Density-matrix bounds for cyclopentadienone (C₅H₄O) as the C1–O bond stretches, (10e, 9o)

The model geometry is planar C2v, with these bond lengths in Å: C1–O 1.20; C1–C2, C1–C5 1.50; C2–C3, C4–C5 1.33; C3–C4 1.48; C2–H1, C5–H4 1.07; C3–H2, C4–H3 1.08. Angles: C5–C1–C2 105°, H1–C2–C1 123°, H2–C3–C2 128°. From there C1–O is set to r = 1, 1.2, 1.4, 1.7, 2, 2.4 and 3 Å, the pieces moving rigidly. At each point H is the Coulomb Hamiltonian of 10 electrons in the 9 natural orbitals of a ¹A₁ CASSCF/6-31G solution, with 16 inner orbitals (9 a₁, 7 b₂) kept full. This finite model is defined by its integrals in double precision, and its lower bounds say nothing about the continuum.

Orbitals at 1.2 Å (C2v labels; main atomic weights):
1 (a₁): mainly s; O 2s 77%, C1 2p 12%
2 (a₁): σ(C1–O); O 2p 66%, C1 2p 24%
3 (b₁): π(C–O, C–C); C1 2p 31%, O 2p 26%, C2/C5 2p 23%
4 (b₁): π(C–O, C–C); C3/C4 2p 41%, O 2p 36%
5 (a₂): π(C2–C3, C4–C5); C2/C5 2p 64%, C3/C4 2p 36%
6 (b₁): mixed π; C2/C5 2p 40%, C3/C4 2p 37%
7 (a₂): π*(C–C); C3/C4 2p 64%, C2/C5 2p 36%
8 (b₁): π*(C–O, C–C); C1 2p 50%, O 2p 22%
9 (a₁): σ*(C1–O); C1 2p 29%, O 2p 23%, C1 2s 23%, non-valence 11%

E(r) is H's lowest singlet eigenvalue, in millihartree (mEh) from −266.363 hartree. The correlation energy will mean its depth below the restricted Hartree–Fock solution of H that is reached from Φ, the closed-shell determinant of these orbitals with most weight in that state. How do the lower bounds hold up along this path, and do MP2 or coupled cluster fall below them?

Energy bounds are rounded outwards (lower ones down, upper ones up), and MP2, CCSD and CCSD(T) energies towards E. The bounds' gaps, and the percentages that follow, come from the printed numbers.

⟨H⟩ is linear in the one- and two-electron density matrices (the moments), so its minimum under conditions that every state obeys is a lower bound, here certified in interval arithmetic. The minimizing moments are called the optimum. With annihilators a, occupations n = a†a and their total N, ⟨B†B⟩ ≥ 0 for any linear combination B of monomials aa (D), a†a† (Q) or a†a (G). For aaa (T1) or a†aa (T2), the three-electron terms cancel in ⟨B†B + BB†⟩ ≥ 0. The moments are spin-invariant, and obey the sum rules ⟨X(N − 10)⟩ = ⟨XS_z⟩ = 0 for X = 1 or a†a.

Full CI gives the trial state Ψ (¹A₁), which is numerically exact, so the gaps below are the lower bounds' own slack.
r | natural occupations | weight of Φ | correlation energy | E ≤
1 Å | 2.00 1.99 1.96 1.92 1.88 0.13 0.07 0.04 0.01 | 0.88 | 119 | −0.222
1.2 Å | 2.00 1.98 1.94 1.91 1.88 0.14 0.07 0.06 0.02 | 0.86 | 142 | −142.752
1.4 Å | 2.00 1.96 1.93 1.88 1.86 0.18 0.08 0.07 0.04 | 0.83 | 171 | −128.524
1.7 Å | 2.00 1.93 1.90 1.89 1.71 0.32 0.10 0.09 0.07 | 0.74 | 216 | −50.62
2 Å | 2.00 1.93 1.89 1.77 1.46 0.56 0.23 0.09 0.07 | 0.59 | 231 | 10.81
2.4 Å | 2.00 1.93 1.89 1.48 1.16 0.85 0.53 0.09 0.08 | 0.36 | 233 | 47.85
3 Å | 2.00 1.93 1.89 1.18 1.04 0.97 0.82 0.09 0.08 | 0.22 | 245 | 59.908

Lower bounds, with each gap as a share of the correlation energy:
r | DQ | DQG | DQG+T1 | DQG+T1+T2
1 Å | −445 (374%) | −7.38 (6.0%) | −2.45 (1.9%) | −0.334 (0.094%)
1.2 Å | −895 (530%) | −153.45 (7.5%) | −146.69 (2.8%) | −143.068 (0.22%)
1.4 Å | −1195 (624%) | −143.89 (9.0%) | −135.04 (3.8%) | −129.326 (0.47%)
1.7 Å | −1316 (586%) | −76.1 (12%) | −62.31 (5.4%) | −53.09 (1.1%)
2 Å | −1328 (580%) | −18.5 (13%) | −4.19 (6.5%) | 7.17 (1.6%)
2.4 Å | −1299 (578%) | 21.7 (11%) | 34.57 (5.7%) | 45.08 (1.2%)
3 Å | −1269 (542%) | 39.3 (8.4%) | 50.07 (4.0%) | 58.367 (0.63%)
mean seconds | 0.1 | 0.2 | 0.5 | 4.0

Next is the DQG optimum, uncertified. An eigenvalue is the least value of a condition's mean square over B with coefficients of norm 1 (– if above −10⁻⁵).
r | DQG gap | largest difference from Ψ's occupations | T1 eigenvalue | T2 eigenvalue | gap closed by T1
1 Å | 7.158 | 0.011 | −0.013 | −0.015 | 69%
1.2 Å | 10.698 | 0.021 | −0.015 | −0.020 | 63%
1.4 Å | 15.366 | 0.036 | −0.018 | −0.024 | 58%
1.7 Å | 25.48 | 0.052 | −0.024 | −0.031 | 54%
2 Å | 29.31 | 0.059 | −0.035 | −0.046 | 49%
2.4 Å | 26.15 | 0.069 | −0.039 | −0.072 | 49%
3 Å | 20.608 | 0.065 | −0.053 | −0.087 | 52%

At 1.2 Å, Ψ has the leading weights |222220000⟩ 0.860, |222111100⟩ 0.024, |222202000⟩ 0.022 (digits are occupations of that point's natural orbitals, in order). The DQG optimum violates T2, for example on orbitals 6 [mixed π] and 7 [π*(C–C)]. For B = a†₇↓a₇↑a₆↑ (braces are anticommutators), {B†, B} = n₆↑n₇↑(1−n₇↓) + (1−n₆↑)(1−n₇↑)n₇↓ = n₇↓ + n₆↑n₇↑ − n₆↑n₇↓ − n₇↑n₇↓ has the mean 0.003 in Ψ, but −0.006 in that optimum. Alone, this inequality gives E ≥ −153.17, closing 2.6% of the gap.

That optimum also violates T1, for example on orbitals 3 [π(C–O, C–C)], 5 [π(C2–C3, C4–C5)], 6 [mixed π] and 8 [π*(C–O, C–C)]. Take B₁ = a₆↓a₅↑a₃↑ and B₂ = a₈↓a₅↑a₃↑.
rounded mean of | Ψ | DQG
{B₁†, B₁} = n₃↑n₅↑n₆↓ + (1−n₃↑)(1−n₅↑)(1−n₆↓) = 1 − n₃↑ − n₅↑ − n₆↓ + n₃↑n₅↑ + n₃↑n₆↓ + n₅↑n₆↓ | 0.023 | 0.033
{B₂†, B₂} = n₃↑n₅↑n₈↓ + (1−n₃↑)(1−n₅↑)(1−n₈↓) | 0.013 | −0.001
{B₁†, B₂} = [n₃↑n₅↑ − (1−n₃↑)(1−n₅↑)]a†₆↓a₈↓ = −(1 − n₃↑ − n₅↑)a†₆↓a₈↓ | −0.009 | −0.015
The last column's −0.001 for B₂ is already impossible, and the cross term makes it worse. For B = B₁ + 2B₂, ⟨B†B + BB†⟩ = 0.033 − 4×0.001 − 4×0.015 = −0.031, against 0.039 in Ψ. Alone, this 2×2 block gives E ≥ −153.31, closing 1.3% of the gap.

At 2 Å, where the DQG gap is largest in mEh, Ψ has the leading weights |222220000⟩ 0.586, |222202000⟩ 0.181, |222111100⟩ 0.050. The DQG optimum violates T1, for example on orbitals 4 [σ(C1–O)], 5 [π(C1–O)] and 7 [σ*(C1–O)]. For B = a₇↑a₅↑a₄↑, {B†, B} = n₄↑n₅↑n₇↑ + (1−n₄↑)(1−n₅↑)(1−n₇↑) = 1 − n₄↑ − n₅↑ − n₇↑ + n₄↑n₅↑ + n₄↑n₇↑ + n₅↑n₇↑ has the mean 0.001 in Ψ, but −0.012 in that optimum. Alone, this inequality gives E ≥ −18.2, closing 1.0% of the gap.

That optimum also violates T2, for example on orbitals 4 [σ(C1–O)], 6 [π*(C1–O)] and 7 [σ*(C1–O)]. For B = a†₆↓a₇↑a₄↑, {B†, B} = n₄↑(1−n₆↓)n₇↑ + (1−n₄↑)n₆↓(1−n₇↑) = n₆↓ − n₄↑n₆↓ + n₄↑n₇↑ − n₆↓n₇↑ has the mean 0.003 in Ψ, but −0.013 in that optimum. Alone, this inequality gives E ≥ −18.2, closing 1.0% of the gap.

At 3 Å, Ψ has the leading weights |222220000⟩ 0.217, |222111100⟩ 0.208, |222202000⟩ 0.195. The DQG optimum violates T2, for example on orbitals 4 [σ(C1–O)], 5 [π(C1–O)], 6 [π*(C1–O)] and 7 [σ*(C1–O)]. Take B₁ = a†₅↓a₆↑a₄↑ and B₂ = a†₄↓a₇↑a₄↑.
rounded mean of | Ψ | DQG
{B₁†, B₁} = n₄↑(1−n₅↓)n₆↑ + (1−n₄↑)n₅↓(1−n₆↑) = n₅↓ − n₄↑n₅↓ + n₄↑n₆↑ − n₅↓n₆↑ | 0.363 | 0.410
{B₂†, B₂} = n₄↑(1−n₄↓)n₇↑ + (1−n₄↑)n₄↓(1−n₇↑) | 0.155 | 0.040
{B₁†, B₂} = −[n₄↑ + (1−n₄↑)]a†₄↓a†₆↑a₇↑a₅↓ = −a†₄↓a†₆↑a₇↑a₅↓ | −0.231 | −0.180
In the last column the cross term's size exceeds the Cauchy–Schwarz limit √(0.410×0.040) = 0.128. For B = B₁ + 2B₂, ⟨B†B + BB†⟩ = 0.410 + 4×0.040 − 4×0.180 = −0.150, against 0.059 in Ψ. Alone, this 2×2 block, the better of two tried, gives E ≥ 39.5, closing 1.0% of the gap.

MP2, CCSD (iterated from the CISD amplitudes) and CCSD(T) are floating-point values for the same H, on the restricted Hartree–Fock solution that Φ relaxes to. A value below a lower bound is marked with the first rung that shows it. A – means that the method was not run, the reference being too poor, or did not converge. A ? means that the printed bounds do not decide. Unmarked values lie above E.
r | HOMO–LUMO gap (hartree) | MP2 | CCSD | CCSD(T)
1 Å | 0.45 | 38.5 | 0.43 | −0.01
1.2 Å | 0.43 | −100.9 | −141.38 | −142.22
1.4 Å | 0.40 | −84.3 | −125.6 | −127.25
1.7 Å | 0.36 | 22.7 | −39.9 | −51.99 ?
2 Å | 0.36 | 176.1 | 33.0 | −44.9 < DQG
2.4 Å | 0.36 | 234.0 | – | –
3 Å | 0.35 | 263.0 | – | –
CCSD(T) is below this H's exact energy at 2 Å, by at least 7.17 − (−44.9) = 52.07 mEh (23% of the correlation energy).

One point's lower bound and another's upper bound enclose E(3 Å) − E(1.2 Å), which the trial energies put at 202.66.
conditions | at least | at most | width over that
DQG | 39.3 − (−142.752) = 182.052 | 59.908 − (−153.45) = 213.358 | 15%
DQG+T1 | 50.07 − (−142.752) = 192.822 | 59.908 − (−146.69) = 206.598 | 6.8%
DQG+T1+T2 | 58.367 − (−142.752) = 201.119 | 59.908 − (−143.068) = 202.976 | 0.92%
DQG+T1 proves that 1.2 Å is the lowest of these points in this orbital space, whereas DQG cannot rule out 1.4 Å.